Conditions for an energy difference from 2-RDM bounds: 3 electrons in 6 orbitals of BeN at 1.80 Å

BeN, with its nuclei 1.80 Å apart along z. We keep 3 electrons in 6 localized ROHF/cc-pVDZ orbitals of the doublet, and freeze the other 8. Filled in the mean field: 1 = σ(Be–N). Half filled: 2 = py(N). Empty: 3 = py(Be), 4 = πx*(Be–N), 5 = pz(Be), 6 = σ*(Be–N).

H = Σ h_pq E_pq + ½ Σ (pq|rs)(E_pq E_rs − δ_qr E_ps), where E_pq = a_p†a_q + b_p†b_q, and a and b annihilate up and down electrons. Our bounds are for this finite model, defined by these rounded integrals, with h_pq = h_qp, (pq|rs) = (qp|rs) = (rs|pq) and all others zero. All energies are in millihartree.
h11 = −1251, h22 = −1230, h33 = −773, h44 = −818, h55 = −738, h66 = −998, h15 = −96, h16 = 212, h23 = 49, h56 = 101
(11|11) = 422, (11|22) = 406, (11|33) = 338, (11|44) = 343, (11|55) = 340, (11|66) = 424, (22|22) = 635, (22|33) = 285, (22|44) = 299, (22|55) = 271, (22|66) = 510, (33|33) = 359, (33|44) = 320, (33|55) = 330, (33|66) = 307, (44|44) = 353, (44|55) = 327, (44|66) = 324, (55|55) = 380, (55|66) = 301, (66|66) = 514
(12|12) = 25, (13|13) = 44, (14|14) = 40, (15|15) = 48, (16|16) = 125, (23|23) = 38, (24|24) = 6, (25|25) = 8, (26|26) = 25, (34|34) = 17, (35|35) = 19, (36|36) = 32, (45|45) = 19, (46|46) = 32, (56|56) = 20
(11|15) = 46, (11|16) = −56, (11|23) = −17, (11|56) = 27, (22|15) = 50, (22|16) = −164, (22|23) = −104, (22|56) = 40, (33|15) = 10, (33|16) = 29, (33|23) = 16, (33|56) = 2, (44|15) = 12, (44|16) = 13, (44|23) = 2, (44|56) = 5, (55|15) = −11, (55|16) = 25, (55|23) = 11, (55|56) = −11, (66|15) = 39, (66|16) = −142, (66|23) = −63, (66|56) = 35
(12|13) = 14, (12|25) = 2, (12|26) = −15, (12|35) = 6, (12|36) = 18, (13|25) = 6, (13|26) = 10, (13|35) = −3, (13|36) = 34, (14|45) = −4, (14|46) = 30, (15|16) = −16, (15|23) = −3, (15|56) = 22, (16|23) = 56, (16|56) = −21, (23|56) = −7, (24|34) = 2, (25|26) = 4, (25|35) = 2, (25|36) = 3, (26|35) = −2, (26|36) = −2, (35|36) = −3, (45|46) = −2

Let Δ be the energy of the lowest singlet with 4 electrons less that of the lowest doublet with 3, which is the energy of attaching an electron within these orbitals. The difference of two lower bounds only estimates Δ. A rigorous window takes each lower bound against the other state's upper bound, so its width is the sum of the two gaps. Which conditions narrow it? The variational 2-RDM (two-electron reduced density matrix) lower bound, or bootstrap, is a semidefinite program. Its unknowns are the one- and two-body moments (expectation values), and it minimizes ⟨H⟩ under conditions that the true state meets. The moments that it finds, the minimizer, need not be those of any state. They can be taken real, and averaged over spin rotations and the changes of orbitals' signs that leave H unchanged. For an open shell, averaging over rotations makes the program smaller but the bound weaker. We start with the sum rules ⟨N⟩ = 3, ⟨E_pq N⟩ = 3⟨E_pq⟩ and ⟨S²⟩ = ¾ for the doublet, or ⟨N⟩ = 4, ⟨E_pq N⟩ = 4⟨E_pq⟩ and ⟨S²⟩ = 0 for the singlet, and with ⟨O†O⟩ ≥ 0 for every O that removes two electrons (the P condition), adds two (Q) or moves one (G). At each step we try further conditions, going on to larger ones, up to a limit, if none gains much. We shortlist them by their results, and from that list keep for both states the cheapest that narrows the window at least nine tenths as much as the best. Where a cost differs between the states we give the larger.

For orbital 1, say, α1 = a1†a1, β1 = b1†b1, α1′ = 1 − α1, n1 = E11, q1 = n1 − 1, S1 is its spin, and z1, s1 and d1 project on zero, single and double occupation. Numbers are computed in floating point unless they are called proved. Proved bounds are rounded outwards. Unproved energies and gains can be off by 1 in their last digit, as we round them so that they add up. Working uses the printed numbers, an expectation value given without working uses the unrounded moments, and a 0 may be a small number rounded.

The upper bounds come from trial states. Their main configurations are given as the number of electrons in each orbital, with their weights rounded down.
With 3 electrons, the lowest doublet eigenvector is at −2567.963, with 210000 90.6%, 010002 2.8%, 010011 1.4%, 101001 1.4%, 110001 0.84%, 110010 0.79%.
With 4 electrons, the lowest singlet eigenvector is at −2561.265, with 210010 54.2%, 210001 39.6%, 201001 1.1%, 101011 0.74%, 010012 0.72%, 110011 0.70%.
They put Δ at 6.698.

Step 1. P, Q and G leave gaps of 5.172 and 21.562. So the difference of the two lower bounds has an error of −16.390, and the window on Δ has width 26.734.

We look at the doublet. We show a few of the moments, rounded, in units of 10⁻⁴. We mostly pick ones that differ a lot from the trial state's, or that a test below depends on.
moment | meaning | trial state | minimizer
q2 | excess electrons in py(N) | −215 | −571
s2 | py(N) singly occupied | 9778 | 9419
z1 | σ(Be–N) empty | 556 | 684
S1·S6 | spin correlation of σ(Be–N) and σ*(Be–N) | −78 | −138
S2·S5 | spin correlation of py(N) and pz(Be) | −72 | 12
E61 | an electron from σ(Be–N) to σ*(Be–N) | −407 | −451
E61E32 | electrons from σ(Be–N) to σ*(Be–N) and from py(N) to py(Be) | −1542 | −1776
Against the trial state, the minimizer changes the terms of H that move no electrons by +13.82. Among the others, it saves most on moving an electron from σ(Be–N) to σ*(Be–N) (−6.97), then two electrons from σ(Be–N) and py(N) to py(Be) and σ*(Be–N) (−2.78), then an electron from pz(Be) to σ*(Be–N) (−2.78).

To find the numbered tests, we scan thousands of simple inequalities at the minimizer, and pick a few that it breaks, favouring short ones with a large estimated gain.

Erdahl's T2 condition is ⟨O†O + OO†⟩ ≥ 0 for any sum O of products of a creator followed by two annihilators. The three-body terms cancel.
(1) This tests the amplitude for moving an electron from σ(Be–N) to σ*(Be–N) with the T2 operators u = b1†a1a6 and v = b2†a1a2, writing (u,v) for ⟨u†v + vu†⟩.
(u,u) = ⟨α1β1′α6 + α1′β1α6′⟩ = ⟨α1′ − α1′β1′ − α1′α6 + β1′α6⟩ = 765 − 684 − 523 + 431 = −11, which is already impossible
(v,v) = ⟨α1α2β2′ + α1′α2′β2⟩ = ⟨α2 − α1′α2 + α1′β2 − α2β2⟩ = 4715 − 307 + 304 − 5 = 4707
(u,v) = ⟨−a6†b2†b1a2⟩ = −548
For O = 8u + v, (O,O) = 64(−11) + 4707 + 16(−548) = −4765, which is impossible. The trial state gives 4741.

We look at the singlet.
moment | meaning | trial state | minimizer
s2 | py(N) singly occupied | 9748 | 7224
z1 | σ(Be–N) empty | 159 | 612
S2·S3 | spin correlation of py(N) and py(Be) | 0 | −1316
S2·S4 | spin correlation of py(N) and πx*(Be–N) | 0 | −32
E32 | an electron from py(N) to py(Be) | 1176 | 3131
Against the trial state, the minimizer changes the terms of H that move no electrons by +39.15. Among the others, it saves most on moving an electron from py(N) to py(Be) (−53.69), then an electron from σ(Be–N) to σ*(Be–N) (−25.21).

(2) X = α2 + α4 − β4 takes integer values, so X(X − 1) ≥ 0.
⟨½X(X − 1)⟩ = ⟨β4 + α2α4 − α2β4 − α4β4⟩ = 78 + 6 − 27 − 76 = −19, which is impossible. The trial state gives 0.

(3) The spin of py(Be) can couple to σ(Be–N) only while that holds one electron, and S1·S3 is −¾ in a singlet and ¼ in a triplet. So S1·S3 ≤ ¼ s1.
⟨¼ s1 − S1·S3⟩ = ¼(426) − 186 = −79.5, which is impossible. The trial state gives 96. Mixing in 79.5/175.5 ≈ 45% of the trial state would repair it, so alone it can close at most that much of the gap.

T1 is like T2, but for products of three annihilators. T2′ extends T2 by letting each of its two squares add its own single annihilators, on any of the same orbitals, to O. Braces limit O to some orbitals. Three sets in braces give the orbitals for each of O's three factors. Doublet or quartet limits O to that spin. We can ask that a few orbitals have a positive reduced density matrix, with only the electron numbers and spins that the other orbitals can complete. Its higher moments are new unknowns, shared with any other condition on those orbitals.
A condition's cost is its number of Lagrange multipliers: one for an equation or inequality, and r(r + 1)/2 for each spin block with r rows, which makes 2034 for P, Q and G. Its gain is the rise in the bound when we add it and solve again.
To search for good orbitals for a type of condition, we estimate the gains of many choices for one state, solve with up to three of the most promising, and list the best for that state. Other candidates may just take the orbitals of a numbered test. In all we solve with 27 conditions, and list 12. From a long list like this one we also drop some at random, but never the best of all for that state.
condition | cost | doublet's gain | singlet's gain | error | width
(2) alone | 1 | 0.000 | 0.055 | −16.335 | 26.679
(3) alone | 1 | 0.000 | 0.279 | −16.111 | 26.455
density matrix of {2,4} | 15 | 0.025 | 0.055 | −16.360 | 26.654
(3) for every choice of orbitals | 30 | 0.001 | 0.349 | −16.042 | 26.384
T2 on {1,2}†{1}{2,6} | 46 | 0.380 | 0.080 | −16.690 | 26.274
density matrix of {1,3,6} | 91 | 0.419 | 1.938 | −14.871 | 24.377
quartet T1 | 210 | 0.000 | 0.000 | −16.390 | 26.734
T1 on {1,2,3,6} | 220 | 0.233 | 1.198 | −15.425 | 25.303
density matrices of {1,2,3}, {1,3,6} and {2,3,6} | 273 | 1.635 | 3.833 | −14.192 | 21.266
quartet T2 on {1,2,5,6} | 300 | 0.765 | 3.636 | −13.519 | 22.333
T2′ on {2,3,5,6}†{1,2}{2,5} | 819 | 0.000 | 2.601 | −13.789 | 24.133
quartet T2 on {1,2,3,5}†{1,2,3,6}{2,3,5,6} | 820 | 1.591 | 7.457 | −10.524 | 17.686
We keep quartet T2 on {1,2,3,5}†{1,2,3,6}{2,3,5,6}, and the gaps become 3.581 and 14.105.

Step 2. The singlet has the larger gap. The unit is now 10⁻³.
moment | meaning | trial state | minimizer
d4 | πx*(Be–N) doubly occupied | 6 | 9
s2 | py(N) singly occupied | 975 | 705
S2·S3 | spin correlation of py(N) and py(Be) | 0 | −128
S2·S4 | spin correlation of py(N) and πx*(Be–N) | 0 | −6
E32 | an electron from py(N) to py(Be) | 118 | 321

The negative eigenvalues of the whole T1 matrix, over spin orbitals, add up to −29 in those units, with most weight on products of the orbitals 116 (22%), 115 (19%), 114 (10%) and 113 (8%). Those of T2 add up to −351, led by 4†24 (4%), 5†25 (3%), 5†16 (3%) and 5†56 (2%).

(4) The spin of πx*(Be–N) can't pair fully with σ(Be–N) and py(N) at once. They have spin j ≤ 1, and its product with a spin ½ is at least −(j + 1)/2. So S4·(S1 + S2) ≥ −s4.
⟨s4 + S1·S4 + S2·S4⟩ = 2 + 0 + (−6) = −4, which is impossible. The trial state gives 0.

(5) W = S2·S4 − S4·S6 vanishes unless πx*(Be–N) has an unpaired electron. If only orbital 2 has one too, W ≥ −¾, and if only 6 has, W ≥ −¼. If both have, W is 0 in the quartet and ±½√3 in the doublets. So, rounding down, W ≥ −⅞ s4.
⟨⅞ s4 + S2·S4 − S4·S6⟩ = ⅞(2) + (−6) − 3 = −7.25, which is impossible. The trial state gives 0.

We solve with 10 conditions, and list 6.
condition | cost | doublet's gain | singlet's gain | error | width
(4) alone | 1 | 0.027 | 0.245 | −10.306 | 17.414
density matrix of {2,4,6} | 91 | 0.031 | 0.237 | −10.318 | 17.418
(5) for every choice of orbitals | 120 | 0.028 | 0.238 | −10.314 | 17.420
density matrix of {1,3,5,6} | 507 | 0.718 | 4.773 | −6.469 | 12.195
T2′ on {2,4,6} | 606 | 0.027 | 0.214 | −10.337 | 17.445
T2′ on {5,6}†{2,3}{1,5,6} | 673 | 0.216 | 0.886 | −9.854 | 16.584
We keep the density matrix of {1,3,5,6}, and the gaps become 2.863 and 9.332.

Step 3. The singlet has the larger gap. The unit is now 10⁻⁴.
moment | meaning | trial state | minimizer
d4 | πx*(Be–N) doubly occupied | 59 | 119
s2 | py(N) singly occupied | 9748 | 7306
S2·S3 | spin correlation of py(N) and py(Be) | 0 | −1266
S2·S4 | spin correlation of py(N) and πx*(Be–N) | 0 | −48
E32 | an electron from py(N) to py(Be) | 1176 | 3155

(6) W = S2·S4 − S4·S5 vanishes unless πx*(Be–N) has an unpaired electron. If only orbital 2 has one too, W ≥ −¾, and if only 5 has, W ≥ −¼. If both have, W is 0 in the quartet and ±½√3 in the doublets. So, rounding down, W ≥ −⅞ s4.
⟨⅞ s4 + S2·S4 − S4·S5⟩ = ⅞(13) + (−48) − 9 ≈ −46, which is impossible. The trial state gives 0.

We solve with 9 conditions, and list 6.
condition | cost | doublet's gain | singlet's gain | error | width
density matrix of {2,4,5} | 91 | 0.026 | 0.192 | −6.303 | 11.977
(6) for every choice of orbitals | 120 | 0.027 | 0.194 | −6.302 | 11.974
quartet T1 | 210 | 0.000 | 0.000 | −6.469 | 12.195
quartet T2 on {1,2,3,4} | 300 | 0.026 | 0.204 | −6.291 | 11.965
doublet T2 on {1,3,5,6}†{1,2}{2,6} | 406 | 0.299 | 0.000 | −6.768 | 11.896
density matrix of {1,2,3,6} | 507 | 2.200 | 4.136 | −4.533 | 5.859
We keep the density matrix of {1,2,3,6}, and the gaps become 0.663 and 5.196.

Step 4. The singlet has the larger gap.
moment | meaning | trial state | minimizer
d4 | πx*(Be–N) doubly occupied | 59 | 126
s2 | py(N) singly occupied | 9748 | 7330
S2·S3 | spin correlation of py(N) and py(Be) | 0 | −1109
S4·S5 | spin correlation of πx*(Be–N) and pz(Be) | 0 | 22
E32 | an electron from py(N) to py(Be) | 1176 | 2949

(7) X = α4 + β5 − β4 takes integer values, so X(X − 1) ≥ 0.
⟨½X(X − 1)⟩ = ⟨β4 − α4β4 + α4β5 − β4β5⟩ = 131 − 126 + 25 − 39 = −9, which is impossible. The trial state gives 0.

(8) The spin of pz(Be) can couple to πx*(Be–N) only while that holds one electron. So S4·S5 ≤ ¼ s4.
⟨¼ s4 − S4·S5⟩ = ¼(11) − 22 = −19.25, which is impossible. The trial state gives 0.

We solve with 26 conditions, and list 10.
condition | cost | doublet's gain | singlet's gain | error | width
(7) alone | 1 | 0.001 | 0.028 | −4.506 | 5.830
density matrix of {4,5} | 15 | 0.029 | 0.076 | −4.486 | 5.754
(8) for every choice of orbitals | 30 | 0.013 | 0.082 | −4.464 | 5.764
(7) for every choice of orbitals | 30 | 0.011 | 0.028 | −4.516 | 5.820
density matrix of {1,4,5,6} | 507 | 0.113 | 1.650 | −2.996 | 4.096
T1 on {1,3,4,5,6} | 875 | 0.000 | 0.010 | −4.523 | 5.849
quartet T2 on {1,3,4,5,6}†{1,3,4,5,6}{2,3,4,5,6} | 2850 | 0.092 | 0.541 | −4.084 | 5.226
T2 on {1,3,5,6}†{1,2,3}{2,3,5,6} | 3906 | 0.055 | 0.192 | −4.396 | 5.612
T2′ on {1,2,3,5,6} | 10455 | 0.453 | 3.286 | −1.700 | 2.120
T2′ on {2,4,5,6}†{1,2,3,5,6}{2,3,4,5,6} | 12856 | 0.084 | 0.590 | −4.027 | 5.185
We keep T2′ on {1,2,3,5,6}, and the gaps become 0.210 and 1.910.

For comparison, P, Q and G would leave 3.383 and 15.355 with all of T1 at a cost of 2695, or 0.420 and 3.256 with all of T2′ at a cost of 30201.

For the member of the multiplet with Sz = S, which S₊ annihilates, instead of the average over rotations, P, Q and G alone would cost 5772 and leave an energy gap of 1.056 for the doublet.

For the conditions that we kept, the Lagrange multipliers write H as a constant plus terms with nonnegative expectation values (a sum-of-squares certificate, too long to print). Rounding them and the trial states, checking in exact arithmetic and rounding the result outwards proves −2568.173 ≤ E(doublet) ≤ −2567.962 and −2563.175 ≤ E(singlet) ≤ −2561.264.
So 4.787 ≤ Δ ≤ 6.909.